Temple's bound with a proved gap for a 12-site piece of the triangular lattice in the Hubbard model

The sites, with one orbital each, lie on a triangular grid:

           1
 2   3   4   5   6
   7   8       9
        10  11
      12

The 17 nearest-neighbour bonds are 2–3–4–5–6, 7–8, 10–11, 1–4, 1–5, 2–7, 3–7, 3–8, 4–8, 5–9, 6–9, 8–10, 9–11 and 10–12. The Hamiltonian is H = −t Σ hᵢⱼ + U Σ nᵢ↑nᵢ↓, where hᵢⱼ = Σσ (c†ᵢσ cⱼσ + h.c.) hops along a bond. Here t = −1 and U = 2, so energies are in units of |t|.

With three electrons and total spin 1/2, this finite lattice model has 572 multiplets, with energies E₀ ≤ E₁ ≤ …. We bound E₀ from both sides, using only products of the Hamiltonian with vectors.

Bounds are rounded outwards: lower ones (including Temple's ρ) down, and upper ones (the mean energies) up. Differences and percentages come from the printed numbers.

Temple's inequality says that a state with mean energy m and variance σ² gives E₀ ≥ m − σ²/(ρ − m), provided that m < ρ ≤ E₁. It follows from ⟨(H − E₀)(H − ρ)⟩ ≥ 0. A Ritz value for E₁ is an upper bound, so it can't serve as ρ. But the repulsion is positive, so no level Eⱼ falls as U grows, and at U = 0 all are known. The one-electron levels are −2.225, −1.744, −1.576, −1.351, −1, −0.644, 0, 0.131, 1.116, 1.648, 2.394 and 3.251. Listing their occupations from the lowest up, the free doublets begin:

level | occupations | energy
E₀ | 21 | −6.194
E₁ | 201 | −6.026
E₂ | 2001 | −5.801
E₃ | 12 | −5.713
E₄–E₅ | 111 | −5.545

The free E₁ gives ρ = −6.026, but at U = 2 the best trial state has m = −5.893856, which is above it. So start from E₂ ≥ −5.802 and raise U in steps, with the start and the steps planned from the numerical low spectrum up to the final U. Eⱼ ≥ x means that at most j levels lie below x, so finding i of them in a window under x leaves at most j − i below the window, there and at all larger U. Residuals verify each value to 10⁻⁴ (<0.01 s in all, without the planning).

U | known | eigenvalues found below that | conclusion
1.15 | E₂ ≥ −5.802 | −5.8047 | E₁ ≥ −5.805

So ρ = −5.805 is valid at U = 2. The trial states are Lanczos vectors grown from the free ground doublet, which has Σ⟨nᵢ↑nᵢ↓⟩ = 0.00002 + 0.0014 + 0.0001 + 0.0540 + 0.0140 + 0.0072 + 0.0675 + 0.0052 + 0.0624 + 0.0144 + 0.0029 ≈ 0.2291, and so m ≈ −6.194 + 2×0.2291. The tridiagonal matrix begins with −5.74, 0.70, −0.13, 0.85, 0.24 on its diagonal and 0.84, 2.81, 3.01, 3.11 beside it. Lehmann's bound is Temple's for the vector of the same Krylov space that makes it highest. Widths are shares of the 0.159 that m gains in all.

Lanczos steps | m ≥ E₀ | σ² | ρ − m | Temple | width | Lehmann | width
0 | −5.735 | 0.707 | −0.070 | no bound | – | no bound | –
1 | −5.8435 | 0.128 | 0.0385 | −9.2 | 2111% | −8.81 | 1866%
2 | −5.8715 | 0.0548 | 0.0665 | −6.70 | 521% | −6.45 | 364%
3 | −5.882 | 0.0229 | 0.077 | −6.18 | 187% | −6.07 | 118%
4 | −5.8884 | 0.0108 | 0.0834 | −6.02 | 83% | −5.962 | 46%
6 | −5.8922 | 0.003733 | 0.0872 | −5.936 | 28% | −5.912 | 12%
8 | −5.8932 | 0.00119 | 0.0882 | −5.907 | 8.7% | −5.8989 | 3.6%
10 | −5.8936 | 0.000383 | 0.0886 | −5.8980 | 2.8% | −5.8955 | 1.2%
12 | −5.89378 | 0.000110 | 0.08878 | −5.8951 | 0.83% | −5.89434 | 0.35%
15 | −5.89384 | 0.000036 | 0.08884 | −5.89425 | 0.26% | −5.89398 | 0.088%
20 | −5.893856 | 0.0000018 | 0.088856 | −5.893877 | 0.013% | −5.893865 | 0.0057%

Taking E₀ ≈ −5.893856, after four steps the upper bound is off by 0.0055 and Temple's by 0.13. The inequality allows the admixed states to sit at ρ, 0.0889 above E₀, while their typical excitation energy σ²/(m − E₀) is 0.0108/0.0055 ≈ 2.0. The numerical E₁ ≈ −5.701 in place of ρ would narrow Temple's last bracket by a factor of 2.17. Temple's last bound is −5.893877, and Lehmann's best gives −5.893865 ≤ E₀ ≤ −5.893856. This doublet is nondegenerate, with the next at least 0.088856 higher.